Bottom of the lowest band, from local energies, in a face-centred cubic lattice with space group Fm3̄

A particle in the infinite continuum has H = −∇² + V, where

V = 2.5 C₁ + 0.6 C₂ − 0.3 C₃
C₁ = cos x cos y cos z
C₂ = cos 2x + cos 2y + cos 2z
C₃ = cos(4x + 2z) + cos(4x − 2z) + cyclic

Lengths are in units of a/2π and energies of (2πħ/a)²/2m, for a cube of side a. Reciprocal vectors G = (h, j, l) have integer entries that are all even or all odd, and |G|² = h² + j² + l². Bound the least energy E₀, which is measured from V's mean. “+ cyclic” adds the two images, under x → y → z → x, of all the terms before it in its sum.

Bounds are rounded outwards (lower ones down, upper ones up). Percentages come from the printed numbers.

Term by term V ≥ −(2.5×1 + 0.6×3 + 0.3×6) = −6.1, and subdividing the cell proves V ≥ v = −2.51. To improve on E₀ ≥ −2.51, write H = (∇ + ∇S)†·(∇ + ∇S) + ε, with S real and periodic. Here ε = V + ∇²S − |∇S|² is the local energy of exp(−S). The first term is nonnegative and annihilates exp(−S), so min ε ≤ E₀ ≤ max ε (Barta).

Build S from C₁, C₂ and C₃. Each symmetrized wave C below has −∇²C = tC, so its coefficient in ∇Cᵢ·∇Cⱼ is that in CᵢCⱼ times (tᵢ + tⱼ − t)/2.

wave | t | size at most
C₁ | 3 | 1
C₂ | 4 | 3
C₃ | 20 | 6
C₄ = cos(2x + 2y) + cos(2x − 2y) + cyclic | 8 | 6
C₅ = cos 3x cos y cos z + cyclic | 11 | 3
C₆ = cos 2x cos 2y cos 2z | 12 | 1
C₇ = cos 4x + cos 4y + cos 4z | 16 | 3
C₈ = cos 3x cos 3y cos z + cyclic | 19 | 3
C₉ = cos 4x cos 2y cos 2z + cyclic | 24 | 3
C₁₀ = cos 5x cos y cos z + cyclic | 27 | 3
C₁₁ = cos(4x + 4y) + cos(4x − 4y) + cyclic | 32 | 6
C₁₂ = cos 5x cos y cos 3z + cyclic | 35 | 3
C₁₃ = cos(6x + 2z) + cos(6x − 2z) + cyclic | 40 | 6
C₁₄ = cos 6x cos 4y cos 2z + cyclic | 56 | 3
C₁₅ = cos 8x + cos 8y + cos 8z | 64 | 3
C₁₆ = cos(8x + 4z) + cos(8x − 4z) + cyclic | 80 | 6

C₁² = 1/8 + (1/8) C₂ + (1/16) C₄ + (1/8) C₆, so |∇C₁|² = 3/8 + (1/8) C₂ − (1/16) C₄ − (3/8) C₆
C₁C₂ = (3/2) C₁ + (1/2) C₅, so ∇C₁·∇C₂ = 3 C₁ − C₅
C₁C₃ = (1/2) C₅ + (1/2) C₈ + (1/2) C₁₀ + (1/2) C₁₂, so ∇C₁·∇C₃ = 3 C₅ + C₈ − C₁₀ − 3 C₁₂
C₂² = 3/2 + C₄ + (1/2) C₇, so |∇C₂|² = 6 − 2 C₇
C₂C₃ = (1/2) C₄ + C₇ + 2 C₉ + (1/2) C₁₁ + (1/2) C₁₃, so ∇C₂·∇C₃ = 4 C₄ + 4 C₇ − 2 C₁₁ − 4 C₁₃
C₃² = 3 + C₇ + 4 C₉ + 4 C₁₄ + C₁₅ + (1/2) C₁₆, so |∇C₃|² = 60 + 12 C₇ + 32 C₉ − 32 C₁₄ − 12 C₁₅ − 10 C₁₆

For S = s₁C₁ + s₂C₂ + s₃C₃, ε has mean −0.375 s₁² − 6 s₂² − 60 s₃², and its terms include C₁ times 2.5 − 3 s₁ − 6 s₁s₂, C₂ times 0.6 − 4 s₂ − 0.125 s₁² and C₃ times −0.3 − 20 s₃.

The coefficients 5/6, 0.15 and −0.015 would make ∇²S cancel V. Tuned for a term-by-term estimate, S = 0.66 C₁ + 0.13 C₂ − 0.015 C₃ gives
ε = −0.27825 + 0.0052 C₁ + 0.02555 C₂ + 0.042825 C₄ + 0.231 C₅ + 0.16335 C₆ + 0.0467 C₇ + 0.0198 C₈ − 0.0072 C₉ − 0.0198 C₁₀ − 0.0078 C₁₁ − 0.0594 C₁₂ − 0.0156 C₁₃ + 0.0072 C₁₄ + 0.0027 C₁₅ + 0.00225 C₁₆.
The waves add up to at most 1.8375 in size, so E₀ ≥ −2.116.

Tuned for the true minimum, S = 0.55 C₁ + 0.11 C₂ − 0.015 C₃ gives
ε = −0.1995375 + 0.487 C₁ + 0.1221875 C₂ + 0.03210625 C₄ + 0.1705 C₅ + 0.1134375 C₆ + 0.0347 C₇ + 0.0165 C₈ − 0.0072 C₉ − 0.0165 C₁₀ − 0.0066 C₁₁ − 0.0495 C₁₂ − 0.0132 C₁₃ + 0.0072 C₁₄ + 0.0027 C₁₅ + 0.00225 C₁₆.
At (π/2, π/2, π/2), ε ≈ −0.480, and subdivision proves −0.481 ≤ ε ≤ 1.34 everywhere.

Since min ε is concave in S, it can be maximized numerically, and then proved by subdivision. The listed waves join S in order of their terms' sizes in the last ε above. The shortfall is measured from the upper end of −0.2717 ≤ E₀ ≤ −0.2716, which Ritz's method and a Schur complement give in 591 fully symmetric functions (the ground state is positive, so it has that symmetry).

waves in S | rounded coefficients of C₁, C₂, C₃ | E₀ ≥ | relative shortfall | time
C₁, C₂ and C₃ | 0.54, 0.11, −0.014 | −0.437 | 61% | 2.0 s
+ C₄, C₅ | 0.52, 0.11, −0.015 | −0.381 | 40% | 0.4 s
+ C₆, C₇, C₁₂ | 0.59, 0.12, −0.015 | −0.340 | 25% | 0.6 s
+ C₈, C₉, C₁₀, C₁₁, C₁₃, C₁₄, C₁₅, C₁₆ | 0.62, 0.13, −0.015 | −0.284 | 4.6% | 1.0 s

The dual of the first row minimizes the energy over densities subject only to the uncertainty relation ⟨−∇²⟩ ≥ (9/4) ⟨C₁⟩²/⟨3/8 + (1/8) C₂ − (1/16) C₄ − (3/8) C₆⟩ and those for other mixtures of C₁, C₂ and C₃. These means are uncertified:

mean of | relaxed density | ground state
C₁ | −0.12 | −0.11
C₂ | −0.55 | −0.27
C₃ | 0.16 | 0.08
−∇² | 0.24 | 0.18

Second-order perturbation theory gives −2.5²×(1/8)/3 − 0.6²×(3/2)/4 − 0.3²×3/20 ≈ −0.40892, which is provably too low, by about 51% of |E₀|.